The order of the low levels of two electrons on six charges 3/2 (regular octahedron, R = 1.5 bohr)

Two electrons move in the continuum around fixed point charges: X(1) and X(2) are the poles of a regular octahedron with every edge R, and X(3), X(4), X(5) and X(6) go round its equator, where R = 1.5. In atomic units Ĥ = h₁ + h₂ + 1/r₁₂, with h = −∇²/2 − (3/2)/r_X(1) − (3/2)/r_X(2) − (3/2)/r_X(3) − (3/2)/r_X(4) − (3/2)/r_X(5) − (3/2)/r_X(6). Energies omit the Coulomb energy among the centres, 12·(9/4)/1.5 + 3·(9/4)/2.121 ≈ 21.182. The point group is Oh, with X(1) at (0, 1.06, 0) and the others placed by symmetry. Levels are numbered 1¹A₁g, 2¹A₁g, … in each sector. How much of their order can be proved?

Bounds are rounded outwards (lower ones down, upper ones up). Gaps come from the printed numbers.

The states of h below −1.99 are counted by the eigenvalues above 1 of its Birman–Schwinger kernel. Expanding that in 1224 Sturmians, with a bound on the rest, shows that eigenvalue number 27 is at most 0.947, so there are only 26: 3×a₁g + 3×t₁u + 2×eg + 2×t₂g + t₂u + a₂u. Gaussian orbitals |i⟩ approximate those, and a₁g + t₂g more allow for correlation. Bounds on their residuals prove h ≥ Σ eᵢ|i⟩⟨i| − 1.99(1 − P), where P projects on all 30. These are the main ones used below, with their radius about the centre of charge and their e:

orbital | √⟨r²⟩ | e
1a₁g | 1.00 | −6.929
1t₁u | 1.25 | −5.490
1eg | 1.44 | −4.382
2a₁g | 1.80 | −3.763
1t₂g | 1.7 | −3.527
2t₁u | 2.4 | −2.905

Without repulsion a configuration has its bare energy, the sum of its e. A state with an electron outside P is only known to lie above −6.929 − 1.99 = −8.919, a ceiling on every bound from these orbitals. Bazley's projection restores part of the repulsion: by Cauchy–Schwarz, 1/r₁₂ is at least the operator that is (Q r₁₂ Q)⁻¹ on a set Q of configurations and 0 elsewhere, so that replacement lowers every level. Here Q holds all 900 products, and the true Ĥ in the same space gives upper bounds (32 s). Each gap is relative to the level's distance below the one-electron ion at −6.928.

level | leading configuration (uncertified) | its bare energy | lower | upper | gap
1¹A₁g | (1a₁g)² 98% | −6.929 − 6.929 = −13.858 | −12.996 | −12.953 | 0.71%
1³T₁u | 1a₁g 1t₁u over 99% | −6.929 − 5.490 = −12.419 | −11.793 | −11.774 | 0.39%
1¹T₁u | 1a₁g 1t₁u 97% | −6.929 − 5.490 = −12.419 | −11.549 | −11.469 | 1.8%
1¹Eg | 1a₁g 1eg 75% | −6.929 − 4.382 = −11.311 | −10.703 | −10.674 | 0.77%
1³Eg | 1a₁g 1eg over 99% | −6.929 − 4.382 = −11.311 | −10.682 | −10.642 | 1.1%
1³T₁g | (1t₁u)² over 99% | −5.490 − 5.490 = −10.980 | −10.347 | −10.321 | 0.77%
1¹T₂g | (1t₁u)² 91% | −5.490 − 5.490 = −10.980 | −10.347 | −10.320 | 0.80%
2¹A₁g | (1t₁u)² 90% | −5.490 − 5.490 = −10.980 | −10.190 | −10.086 | 3.3%
1³A₁g | 1a₁g 2a₁g 98% | −6.929 − 3.763 = −10.692 | −10.139 | −10.115 | 0.75%
2¹Eg | (1t₁u)² 73% | −5.490 − 5.490 = −10.980 | −10.137 | −10.010 | 4.1%
3¹A₁g | 1a₁g 2a₁g 89% | −6.929 − 3.763 = −10.692 | −10.015 | −9.965 | 1.6%
1³T₂g | 1a₁g 1t₂g 98% | −6.929 − 3.527 = −10.456 | −9.883 | −9.860 | 0.78%
2¹T₂g | 1a₁g 1t₂g 89% | −6.929 − 3.527 = −10.456 | −9.813 | −9.759 | 1.9%
2³T₁u | 1a₁g 2t₁u 77% | −6.929 − 2.905 = −9.834 | −9.400 | −9.355 | 1.9%
2¹T₁u | 1a₁g 2t₁u 92% | −6.929 − 2.905 = −9.834 | −9.389 | −9.325 | 2.7%
3³T₁u | 1t₁u 1eg 74% | −5.490 − 4.382 = −9.872 | −9.360 | −9.327 | 1.4%
1³T₂u | 1t₁u 1eg 97% | −5.490 − 4.382 = −9.872 | −9.298 | −9.266 | 1.4%
1¹T₂u | 1t₁u 1eg 96% | −5.490 − 4.382 = −9.872 | −9.296 | −9.263 | 1.4%

The same calculation puts every other level at −9.115 or above, so exactly 3·1 + 2·2 + 6·3 + 1·6 + 6·9 = 85 states lie lower, counting each level's spin and spatial degeneracy. The proved order is 1¹A₁g < 1³T₁u < 1¹T₁u < {1¹Eg, 1³Eg} < {1³T₁g, 1¹T₂g} < {2¹A₁g, 1³A₁g, 2¹Eg, 3¹A₁g} < 1³T₂g < 2¹T₂g < {2³T₁u, 2¹T₁u, 3³T₁u} < {1³T₂u, 1¹T₂u}, with chains of overlapping enclosures in braces. Within braces, 2¹A₁g and 1³A₁g lie below 3¹A₁g. Repulsion puts 2¹T₁u below 1¹T₂u, although 1a₁g 2t₁u starts 0.038 above 1t₁u 1eg.

Separate Temple–Lehmann bounds with correlated Gaussians narrow 1¹A₁g to [−12.959477, −12.959344], 1³T₁u to [−11.776266, −11.776124] and 1¹T₁u to [−11.483533, −11.483246].

Where one configuration makes up at least half of both a triplet and a singlet of the same symmetry, the best of these enclosures test Hund's rule. The means are those of the pure configuration in each spin:

configuration | levels | ⟨r₁₂⟩ | ⟨1/r₁₂⟩ | singlet − triplet | lower level
1a₁g 1t₁u | 1³T₁u, 1¹T₁u | 1.71, 1.27 | 0.658, 1.01 | [0.292591, 0.293020] | triplet
1a₁g 1eg | 1³Eg, 1¹Eg | 1.67, 1.61 | 0.679, 0.826 | [−0.061, 0.008] | undecided
1a₁g 2a₁g | 1³A₁g, 3¹A₁g | 1.94, 1.86 | 0.596, 0.773 | [0.100, 0.174] | triplet
1a₁g 1t₂g | 1³T₂g, 2¹T₂g | 1.88, 1.84 | 0.614, 0.689 | [0.047, 0.124] | triplet
1a₁g 2t₁u | 2³T₁u, 2¹T₁u | 2.41, 2.40 | 0.487, 0.538 | [−0.034, 0.075] | undecided
1t₁u 1eg | 1³T₂u, 1¹T₂u | 1.81, 1.81 | 0.623, 0.641 | [−0.030, 0.035] | undecided